Density-matrix bounds for CSC⁻ as the C1–S bond stretches, (9e, 8o)

The model geometry is linear, with these bond lengths in Å: each C–S 1.61. From there C1–S is set to r = 1.4, 1.61, 1.9, 2.3, 2.7, 3.2 and 4 Å, the pieces moving rigidly. At each point H is the Coulomb Hamiltonian of 9 electrons in the 8 natural orbitals of a ²B₂ CASSCF/def2-SVP solution, with 10 inner orbitals (6 a₁, 2 b₁, 2 b₂) kept full. This finite model is defined by its integrals in double precision, and its lower bounds say nothing about the continuum.

Orbitals at 1.61 Å (C2v labels; main atomic weights):
1 (a₁): σ(C–S); C 2s 64%, S 3p 36%
2 (a₁): σ*(C–S); C 2s 75%, C 2p 17%
3 (a₁): σ(C–S); C 2p 67%, S 3p 17%
4 (b₁), 5 (b₂): nonbonding π; C 2p 96%
6 (b₁): π*(C–S); C 2p 73%, S 3p 26%
7 (b₂): π*(C–S); C 2p 78%, S 3p 21%
8 (a₁): σ*(C–S); C 2p 59%, S 3s 28%

E(r) is H's lowest doublet eigenvalue, in millihartree (mEh) from −472.738 hartree. The correlation energy will mean its depth below Φ, the high-spin determinant of these orbitals with most weight in that state. How do the lower bounds hold up along this path, and what do they prove about its shape?

Energy bounds are rounded outwards (lower ones down, upper ones up). The gaps and percentages that follow come from the printed numbers.

⟨H⟩ is linear in the one- and two-electron density matrices (the moments), so its minimum under conditions that every state obeys is a lower bound, here certified in interval arithmetic. The minimizing moments are called the optimum. With annihilators a, occupations n = a†a and their total N, ⟨B†B⟩ ≥ 0 for any linear combination B of monomials aa (D), a†a† (Q) or a†a (G). For aaa (T1) or a†aa (T2), the three-electron terms cancel in ⟨B†B + BB†⟩ ≥ 0. With S_z = S = 1/2, the sum rules are ⟨X(N↑ − 5)⟩ = ⟨X(N↓ − 4)⟩ = ⟨XS₊⟩ = 0 for X = 1 or a†a.

Full CI gives the trial state Ψ (²B₂), which is numerically exact, so the gaps below are the lower bounds' own slack.
r | natural occupations | weight of Φ | correlation energy | E ≤
1.4 Å | 1.99 1.98 1.96 1.92 0.98 0.09 0.05 0.04 | 0.91 | 97.8 | −79.539
1.61 Å | 1.99 1.98 1.94 1.89 0.96 0.12 0.07 0.06 | 0.88 | 125 | −125.005
1.9 Å | 1.99 1.97 1.93 1.81 0.96 0.20 0.08 0.07 | 0.83 | 141 | −111.02
2.3 Å | 1.99 1.97 1.96 1.51 0.99 0.49 0.05 0.04 | 0.67 | 146 | −88.398
2.7 Å | 2.00 1.97 1.96 1.25 1.00 0.75 0.05 0.03 | 0.50 | 183 | −82.298
3.2 Å | 2.00 1.97 1.95 1.12 1.00 0.88 0.05 0.03 | 0.42 | 217 | −77.876
4 Å | 2.00 1.97 1.95 1.03 1.00 0.97 0.05 0.03 | 0.37 | 248 | −73.974
At 2.7 Å, 3.2 Å and 4 Å, Φ is a poor reference. It may lie well above the Hartree–Fock determinant, which would make the relative gaps there look smaller.

Lower bounds, with each gap as a share of the correlation energy:
r | DQ | DQG | DQG+T1 | DQG+T1+T2
1.4 Å | −1229 (1175%) | −96.82 (18%) | −88.47 (9.1%) | −80.482 (0.96%)
1.61 Å | −1498 (1098%) | −146.1 (17%) | −136.91 (9.5%) | −126.696 (1.4%)
1.9 Å | −1738 (1154%) | −134.4 (17%) | −125.01 (9.9%) | −113.31 (1.6%)
2.3 Å | −2103 (1380%) | −107.63 (13%) | −98.42 (6.9%) | −90.046 (1.1%)
2.7 Å | −2290 (1206%) | −96.30 (7.7%) | −86.00 (2.0%) | −82.764 (0.25%)
3.2 Å | −2443 (1090%) | −92.22 (6.6%) | −80.64 (1.3%) | −78.036 (0.074%)
4 Å | −2610 (1023%) | −91.62 (7.1%) | −77.85 (1.6%) | −74.050 (0.031%)
mean seconds | 0.5 | 0.7 | 1.4 | 9.0

Next is the DQG optimum, uncertified. An eigenvalue is the least value of a condition's mean square over B with coefficients of norm 1 (– if above −10⁻⁵). At 1.4 Å, 1.61 Å, 1.9 Å and 4 Å another doublet is so close that the optimum may resemble a mixture of states.
r | DQG gap | largest difference from Ψ's occupations | T1 eigenvalue | T2 eigenvalue | gap closed by T1
1.4 Å | 17.281 | 0.31 | −0.022 | −0.027 | 48%
1.61 Å | 21.095 | 0.33 | −0.030 | −0.037 | 44%
1.9 Å | 23.38 | 0.23 | −0.036 | −0.041 | 40%
2.3 Å | 19.232 | 0.052 | −0.022 | −0.037 | 48%
2.7 Å | 14.002 | 0.061 | −0.025 | −0.034 | 74%
3.2 Å | 14.344 | 0.080 | −0.033 | −0.038 | 81%
4 Å | 17.646 | 0.10 | −0.039 | −0.045 | 78%

At 1.61 Å, Ψ has the leading weights |22221000⟩ 0.882, |22210110⟩ 0.028, |22201200⟩ 0.027 (digits are occupations of that point's natural orbitals, in order). The DQG optimum violates T1, for example on orbitals 4 [nonbonding π] and 6 [π*(C–S)]. For B = a₆↑a₄↓a₄↑ (braces are anticommutators), {B†, B} = n₄↑n₄↓n₆↑ + (1−n₄↑)(1−n₄↓)(1−n₆↑) = 1 − n₄↑ − n₄↓ − n₆↑ + n₄↑n₄↓ + n₄↑n₆↑ + n₄↓n₆↑ has the mean 0.003 in Ψ, but −0.016 in that optimum. Alone, this inequality gains next to nothing.

That optimum also violates T2, for example on orbitals 4, 5 [nonbonding π] and 6 [π*(C–S)]. For B = a†₅↓a₆↑a₄↑, {B†, B} = n₄↑(1−n₅↓)n₆↑ + (1−n₄↑)n₅↓(1−n₆↑) = n₅↓ − n₄↑n₅↓ + n₄↑n₆↑ − n₅↓n₆↑ has the mean 0.004 in Ψ, but −0.021 in that optimum. Alone, this inequality gains next to nothing.

At 1.9 Å, where the DQG gap is largest in mEh, Ψ has the leading weights |22221000⟩ 0.832, |22201200⟩ 0.054, |22210110⟩ 0.028. The DQG optimum violates T1, for example on orbitals 4 [nonbonding π] and 6 [π*(C–S)]. For B = a₆↑a₄↓a₄↑, {B†, B} = n₄↑n₄↓n₆↑ + (1−n₄↑)(1−n₄↓)(1−n₆↑) = 1 − n₄↑ − n₄↓ − n₆↑ + n₄↑n₄↓ + n₄↑n₆↑ + n₄↓n₆↑ has the mean 0.004 in Ψ, but −0.019 in that optimum. Alone, this inequality gains next to nothing.

That optimum also violates T2, for example on orbitals 4, 5 [nonbonding π] and 6 [π*(C–S)]. For B = a†₅↓a₆↑a₄↑, {B†, B} = n₄↑(1−n₅↓)n₆↑ + (1−n₄↑)n₅↓(1−n₆↑) = n₅↓ − n₄↑n₅↓ + n₄↑n₆↑ − n₅↓n₆↑ has the mean 0.006 in Ψ, but −0.023 in that optimum. Alone, this inequality gains next to nothing.

At 4 Å, Ψ has the leading weights |22221000⟩ 0.375, |22201200⟩ 0.346, |22211100⟩ 0.239. The DQG optimum violates T1, for example on orbitals 5 [C1 2pπ] and 7 [C1 2pσ]. For B = a₇↑a₅↓a₅↑, {B†, B} = n₅↑n₅↓n₇↑ + (1−n₅↑)(1−n₅↓)(1−n₇↑) = 1 − n₅↑ − n₅↓ − n₇↑ + n₅↑n₅↓ + n₅↑n₇↑ + n₅↓n₇↑ has the rounded mean 0.000 in Ψ, but −0.038 in that optimum. Alone, this inequality, the better of two tried, gives E ≥ −91.11, closing 2.9% of the gap.

One point's lower bound and another's upper bound enclose E(4 Å) − E(1.61 Å), which the trial energies put at 51.031.
conditions | at least | at most | width over that
DQG | −91.62 − (−125.005) = 33.385 | −73.974 − (−146.1) = 72.126 | 76%
DQG+T1 | −77.85 − (−125.005) = 47.155 | −73.974 − (−136.91) = 62.936 | 31%
DQG+T1+T2 | −74.050 − (−125.005) = 50.955 | −73.974 − (−126.696) = 52.722 | 3.5%
DQG+T1+T2 proves that 1.61 Å is the lowest of these points in this orbital space, whereas DQG+T1 cannot rule out 1.9 Å.